The spin of six strongly repelling electrons on an eight-dot piece of the triangular lattice

The dots, with one orbital each, lie on a triangular grid:

 1   2       3
   4   5   6   7
         8

The 11 nearest-neighbour bonds are 1–2, 4–5–6–7, 1–4, 2–4, 2–5, 3–6, 3–7, 5–8 and 6–8. The Hamiltonian is H = −t Σ hᵢⱼ + U Σ nᵢ↑nᵢ↓, where hᵢⱼ = Σσ (c†ᵢσ cⱼσ + h.c.) hops along a bond. Here t = −1, so energies are in units of |t|.

This finite Hubbard model holds six electrons, and E(S) is its lowest energy with total spin S. Which spin does the ground state have at large U, and from which U on can that be proved?

Each U that suffices for the proof is rounded up, as are bounds marked ≤, and any U up to which a trial state wins is rounded down. Ratios and percentages come from the printed numbers.

The one-electron levels are −1.91476, −1.43729, −1 (twice), −0.55766, 0.83385, 2.10238 and 2.97348. The fully polarized state fills the lowest six, for an energy of −5.0759 at any U. Let T be the hopping, P project on states with no doubly occupied dot, and Q = 1 − P. At U = ∞ only PTP is left.

S | multiplets in P | in Q | lowest of T | lowest of PTP
0 | 140 | 1036 | −8.7041 | −4.98512
1 | 252 | 1260 | −8.7041 | −5.05855
2 | 140 | 280 | −7.8245 | −5.06636
3 | 28 | 0 | −5.0759 | −5.07586

The septet wins at U = ∞, and since that state feels no repulsion, its energy E* ≈ −5.07586 is an upper bound at every U. For another spin, let γ be the height of PTP above E*, and κ the depth of T below E*, so that Q(H − E*)Q ≥ U − κ. With B = QTP, the Schur complement shows that this spin lies above E* once U > κ + ‖B(PTP − E*)⁻¹B†‖, and more crudely once U > κ + ‖B‖²/γ. For S = 2 the crude value is about 2.7486 + 13.63/0.00950. Keeping all of QHQ gives the exact U at which the spin passes E*. Each value is rounded up and verified (2.5 s in all), and covers every larger U.

S | κ | γ | ‖B‖² | U that suffices: crude | with the resolvent | with all of QHQ
0 | 3.6282 | 0.09074 | 25.67 | 287 | 52.8 | 47.6
1 | 3.6282 | 0.01731 | 22.35 | 1295 | 241 | 236
2 | 2.7486 | 0.00950 | 13.63 | 1438 | 248 | 244

So the ground state is a septet for every U ≥ 244. The crude test asks for 5.9 times that, and the resolvent for 1.02 times. Trial states show where full polarization fails. Moving the top electron to the lowest orbital with its spin reversed gains 2.7486, and costs U times the double occupancy Σ⟨nᵢ↑⟩⟨nᵢ↓⟩ = 0.671×0.126 + 2×0.680×0.115 + 2×0.598×0.022 + 0.590×0.404 + 0.614×0.185 + 0.569×0.012 ≈ 0.626. A Gutzwiller factor g on the doubly occupied amplitudes trades one for the other.

g | ⟨T⟩ − E* ≤ | double occupancy ≤ | beats E* for U <
1 | −2.7486 | 0.62562 | 4.39
0.7 | −2.5681 | 0.45020 | 5.70
0.5 | −2.1056 | 0.29467 | 7.14
0.3 | −1.1956 | 0.13074 | 9.14
0.2 | −0.5613 | 0.06266 | 8.95
0.1 | 0.1562 | 0.01644 | never

The best state with one reversed spin beats E* up to U = 243. The threshold for full polarization therefore lies between 243 and 244. The table's best Gutzwiller state gets to 4% of the latter. Uncertified values of E(S) − E*, for the spins that depend on U, are:

U | S = 0 | S = 1 | S = 2
10 | −0.447 | −0.503 | −0.375
20 | −0.139 | −0.212 | −0.152
50 | 0.005 | −0.068 | −0.044
100 | 0.048 | −0.024 | −0.015
200 | 0.070 | −0.003 | −0.002
500 | 0.082 | 0.009 | 0.005
1000 | 0.087 | 0.013 | 0.007

Other electron numbers N < 8 go the same way. Near ties at U = ∞ are left undecided.

N | E* | other S | κ | γ | ‖B‖² | U with the resolvent | with all of QHQ
2 | −3.3520 (S = 1) | 0 | 0.4775 | 0.1794 | 12.65 | 9.14 | 5.31
3 | −4.3520 (S = 3/2) | 1/2 | 0.9148 | 0.0734 | 13.58 | 28 | 24.1
4 | −5.3520 (S = 2) | 0 | 1.3521 | 0.1637 | 21.77 | 7.83 | 3.71
4 | the same | 1 | 0.9148 | 0.0787 | 13.91 | 26.4 | 22.6
5 | −5.9097 (S = 5/2) | 1/2 | 1.7944 | 0.1240 | 22.68 | 21.7 | 17.4
5 | the same | 3/2 | 1.3571 | 0.0642 | 13.82 | 21.7 | 17.9
7 | −2.973 (S = 1/2, 3/2, 5/2 or 7/2, within 0.01) | – | – | – | – | – | –